Borromean windows of AABC and its parts, in soft-core wells

Particles move in the three-dimensional continuum at zero total momentum, with H = Σkᵢpᵢ² + gΣxᵢⱼ v(rᵢⱼ), p = −i∇ and v(r) = 1.5 exp(−(r/0.7)²) − exp(−r²). Here k = ħ²/2m is 1 for A, 1/10 for B and 1/2 for C, and x is 0 for AA, 1 for AB, 1.2 for AC and 0 for BC. Like particles are bosons. For AAB, AAC, ABC and AABC, numbered as written, bound the critical g above which H has negative spectrum. Which can be bound while none of their parts is?

Bounds are rounded outwards (lower ones down, upper ones up), which can only narrow a proved window. The table's ratios come from the printed bounds, and are also rounded outwards.

Counting nodes at zero energy shows that p² + gv first binds at g₀ ∈ [7.2314, 7.2315]. So a pair binds at g₀(kᵢ + kⱼ)/x, which is in [7.954, 7.955] for AB and [9.039, 9.040] for AC.
If the kinetic energy T is at least Σaᵢⱼpᵢⱼ², with each pᵢⱼ conjugate to rᵢⱼ, then H ≥ 0 for g ≤ g₀ min(a/x). The naive shares (kᵢ + kⱼ)/(number of bodies − 1) drop each pair's overall motion, and Hall and Post's (kᵢ + kⱼ)(mᵢ + mⱼ)/Σm do not. Better still, take a simplex with squared edges Dᵢⱼ, put (Dⱼₗ − Dᵢₗ)/2Dᵢⱼ of each spectator's pₗ into pᵢⱼ, match T whenever pᵢ = −pⱼ and the rest vanish, and tune D until a is nearly proportional to x. Shares and their equations are exact rationals, used unrounded, and decimals of a/x are rounded down. In the other direction, a trial state has negative energy above g = ⟨T⟩/⟨−Σxv⟩.

AAB. For AB, the naive a/x = 11/20 gives 3.977, and Hall and Post's 1.008 gives 7.289. Edges D₁₂ = 61 and D₁₃ = 32 give p₁₂ = (p₁ − p₂)/2 and p₁₃ = (p₁ − p₃)/2 − (29/64)p₂. Matching needs
a₁₂ + 1.8169 a₁₃ ≈ 2
(1/4) a₁₂ + 1.0022 a₁₃ ≈ 1.1
so T ≈ 0.01060 p₁₂² + 1.095 (p₁₃² + p₂₃²). Now a/x ≥ 1.094, and nothing binds up to 7.911.

AAC. For AC, the naive a/x = 5/8 gives 4.519, and Hall and Post's 15/16 gives 6.779. Edges D₁₂ = 43 and D₁₃ = 26 give p₁₂ = (p₁ − p₂)/2 and p₁₃ = (p₁ − p₃)/2 − (17/52)p₂. Matching needs
a₁₂ + 1.3676 a₁₃ ≈ 2
(1/4) a₁₂ + 1.0300 a₁₃ ≈ 1.5
so T ≈ 0.01236 p₁₂² + 1.453 (p₁₃² + p₂₃²). Now a/x ≥ 1.211, and nothing binds up to 8.757.

ABC. For AB and AC, the naive a/x = (11/20, 5/8) gives 3.977, and Hall and Post's (0.9307, 0.2884) gives only 2.085. Edges D₁₂ = 51, D₁₃ = 86 and D₂₃ = 74 give p₁₂ = (p₁ − p₂)/2 − (2/17)p₃, p₁₃ = (p₁ − p₃)/2 + (23/172)p₂ and p₂₃ = (p₂ − p₃)/2 + (35/148)p₁. Matching needs
a₁₂ + 0.1342 a₁₃ + 0.0694 a₂₃ ≈ 1.1
0.3815 a₁₂ + a₁₃ + 0.5424 a₂₃ ≈ 1.5
0.1462 a₁₂ + 0.4016 a₁₃ + a₂₃ ≈ 0.6
so T ≈ 0.9473 p₁₂² + 1.136 p₁₃² + 0.005420 p₂₃². Now a/x ≥ (0.9472, 0.9464), and nothing binds up to 6.843.

AABC. For AB and AC, the naive a/x = (11/30, 5/12) gives 2.651, and Hall and Post's (0.8642, 0.2678) gives only 1.936. Edges D₁₂ = 67, D₁₃ = 39, D₁₄ = 52 and D₃₄ = 37 give p₁₂ = (p₁ − p₂)/2, p₁₃ = (p₁ − p₃)/2 − (14/39)p₂ − (5/26)p₄, p₁₄ = (p₁ − p₄)/2 − (15/104)p₂ − (1/52)p₃ and p₃₄ = (p₃ − p₄)/2 + (13/74)(p₁ + p₂). Matching needs
a₁₂ + 1.4757 a₁₃ + 0.8301 a₁₄ ≈ 2
(1/4) a₁₂ + 1.0199 a₁₃ + 0.2852 a₁₄ + 0.1052 a₃₄ ≈ 1.1
(1/4) a₁₂ + 0.5071 a₁₃ + 1.1266 a₁₄ + 0.4565 a₃₄ ≈ 1.5
0.1893 a₁₃ + 0.4623 a₁₄ + a₃₄ ≈ 0.6
so T ≈ 0.007886 p₁₂² + 0.8062 (p₁₃² + p₂₃²) + 0.9666 (p₁₄² + p₂₄²) + 0.0004822 p₃₄². Now a/x ≥ (0.8062, 0.8055), and nothing binds up to 5.824.

Sums of correlated Gaussians (their number and time in brackets) give upper bounds. A cluster also has negative spectrum once any part of it does, which gives the better upper bound 7.955 for AAB (from AB) and 9.040 for AAC (from AC). The last column is the critical g relative to the g at which one of the cluster's pairs first binds, so it is at most 1.
cluster | critical g ≥ | ≤, small basis | ≤, large basis | ratio
AAB | 7.911 | 7.995 (8, 0.1 s) | 7.962 (32, 1.1 s) | [0.994, 1.000]
AAC | 8.757 | 9.064 (8, 0.2 s) | 9.047 (32, 1.1 s) | [0.968, 1.000]
ABC | 6.843 | 8.047 (8, 0.1 s) | 7.850 (32, 0.5 s) | [0.860, 0.987]
AABC | 5.824 | 7.153 (10, 0.2 s) | 7.065 (48, 4.8 s) | [0.732, 0.889]
For AAB no window below the pair's 7.954 is proved. For AAC no window below the pair's 9.039 is proved. ABC is bound with no bound part for 7.850 < g ≤ 7.954. AABC has negative spectrum before any pair does, but ABC is only excluded up to 6.843, so which of them binds first is undecided.